A ground-state bootstrap for a spin-½ chain with YY, X and Z terms

Each site n ∈ ℤ has a spin ½, with Pauli matrices Xₙ, Yₙ, Zₙ, and

H = Σₙ [YₙYₙ₊₁ − Xₙ + 0.5 Zₙ].

Without a trial state, bound ⟨Zₙ⟩ and the energy per site, e, in every translation-invariant ground state.

Bounds are rounded outwards (lower ones down, upper ones up). Widths and percentages come from the printed bounds.

A ground state is stationary and no local operator A can lower its energy, so ⟨[H, A]⟩ = 0 and ⟨A†[H, A]⟩ ≥ 0. Here

[H, Xₙ] = 2i(0.5Yₙ − Yₙ₋₁Zₙ − ZₙYₙ₊₁),
[H, Yₙ] = 2i(−0.5Xₙ − Zₙ),
[H, Zₙ] = 2i(Yₙ + Yₙ₋₁Xₙ + XₙYₙ₊₁).

A semidefinite program over locally translation-invariant density matrices on three spins gives only ⟨Zₙ⟩ ≥ −1. Each line adds one equation, or the real part of one inequality, rescaled and with its strings translated to the origin. It was picked for its gain and brevity, from up to 12 violated ones tried at that step. Its value at the previous optimum and the program's new bound follow. Any last steps that gained almost nothing are left out.
- A = Y₁: ⟨X₁ + 2Z₁⟩ = 0 (was −2.00), and now ⟨Zₙ⟩ ≥ −0.448.
- A = Z₁Y₂: ⟨2X₁ + 2Y₁Y₂ − Z₁X₂ − 2Z₁Z₂ + 2Y₁X₂Y₃⟩ = 0 (was 1.79), and now ⟨Zₙ⟩ ≥ −0.414.

Starting afresh from ⟨Zₙ⟩ ≤ 1:
- A = Y₁: ⟨X₁ + 2Z₁⟩ = 0 (was 2.00), and now ⟨Zₙ⟩ ≤ 0.448.
- A = 2Y₁Y₂ + iZ₁Y₂: ⟨20X₁ − 9Z₁ − 8X₁X₂ + 4X₁Z₂ − 4Y₁Y₂⟩ ≥ 8 (was −29.91), and now ⟨Zₙ⟩ ≤ 0.021.
- A = 2Y₁ + iZ₁ − Y₂: ⟨14X₁ − 5Z₁ − 2Y₁Y₂ + Z₁X₂ + 2Z₁Z₂ + 2Y₁X₂Y₃⟩ ≥ 8 (was −0.67), and now ⟨Zₙ⟩ ≤ −0.148.
- A = 2Y₂ + 2iZ₂ + Y₁X₂: ⟨11X₁ − 3Z₁ − X₁Z₂ − 12Y₁Y₂ − 2Z₁Z₂ − 4Y₁Y₃ + 2Y₁X₂Y₃⟩ ≥ 12 (was 5.72), and now ⟨Zₙ⟩ ≤ −0.177.

Starting afresh from e ≤ 1.416:
- A = X₂ + Y₁Y₂ + iY₁Z₂: ⟨10X₁ − 4Z₁ − 4X₁X₂ + X₁Z₂ − 10Y₁Y₂ + 2Z₁X₂ + 2Z₁Z₂ − 4Y₁Y₃ + 2Y₁X₂Y₃⟩ ≥ 8 (was −20.40), and now e ≤ −0.475.
- A = Y₁ + iZ₁: ⟨4X₁ − Z₁ − 4Y₁Y₂⟩ ≥ 4 (was 1.48), and now e ≤ −0.908.
- A = X₁ − 2iY₁ + Z₁: ⟨11X₁ − 7Z₁ − 8Y₁Y₂⟩ ≥ 12 (was 8.45), and now e ≤ −1.070.

The state may be averaged over complex conjugation and over the Pauli strings that commute with H, which settles many equations. With the remaining ones that fit the window (for single strings A within it), and the inequalities of all A on k adjacent spins, the bounds are as follows. Widths are those of e, relative to the estimate |e| ≈ 1.35629 from the trial state below.

spins | k | equations | ⟨Zₙ⟩ | e | width / |e| | time
3 | 2 | 6 | −0.412 to −0.254 | −1.416 to −1.220 | 14% | 0.08 s
4 | 3 | 28 | −0.391 to −0.303 | −1.388 to −1.309 | 5.8% | 0.6 s
5 | 3 | 120 | −0.377 to −0.309 | −1.376 to −1.328 | 3.5% | 2 s
6 | 3 | 496 | −0.368 to −0.311 | −1.369 to −1.339 | 2.2% | 44 s

A matrix-product state of bond dimension 16 has ⟨Zₙ⟩ = −0.3355 and proves e ≤ −1.35629. On five spins:

conditions | ⟨Zₙ⟩
equations only | −0.377 to 0.377
equations, k = 1 | −0.377 to −0.246
equations, k = 2 | −0.377 to −0.268
equations, k = 3 | −0.377 to −0.309
e ≤ −1.35629 only | −0.473 to −0.166
equations, k = 3, e ≤ −1.35629 | −0.348 to −0.309

The interval from commutators, of width 0.068, is 4.5 times narrower than the one from the trial energy, of width 0.307. On five spins positivity alone gives e ≥ −1.376, and commutators add nothing to these digits. Without a trial state, the best bounds are −0.368 ≤ ⟨Zₙ⟩ ≤ −0.311 and −1.369 ≤ e ≤ −1.339. They come from the first table's row for six spins. The programs' certificates are not printed.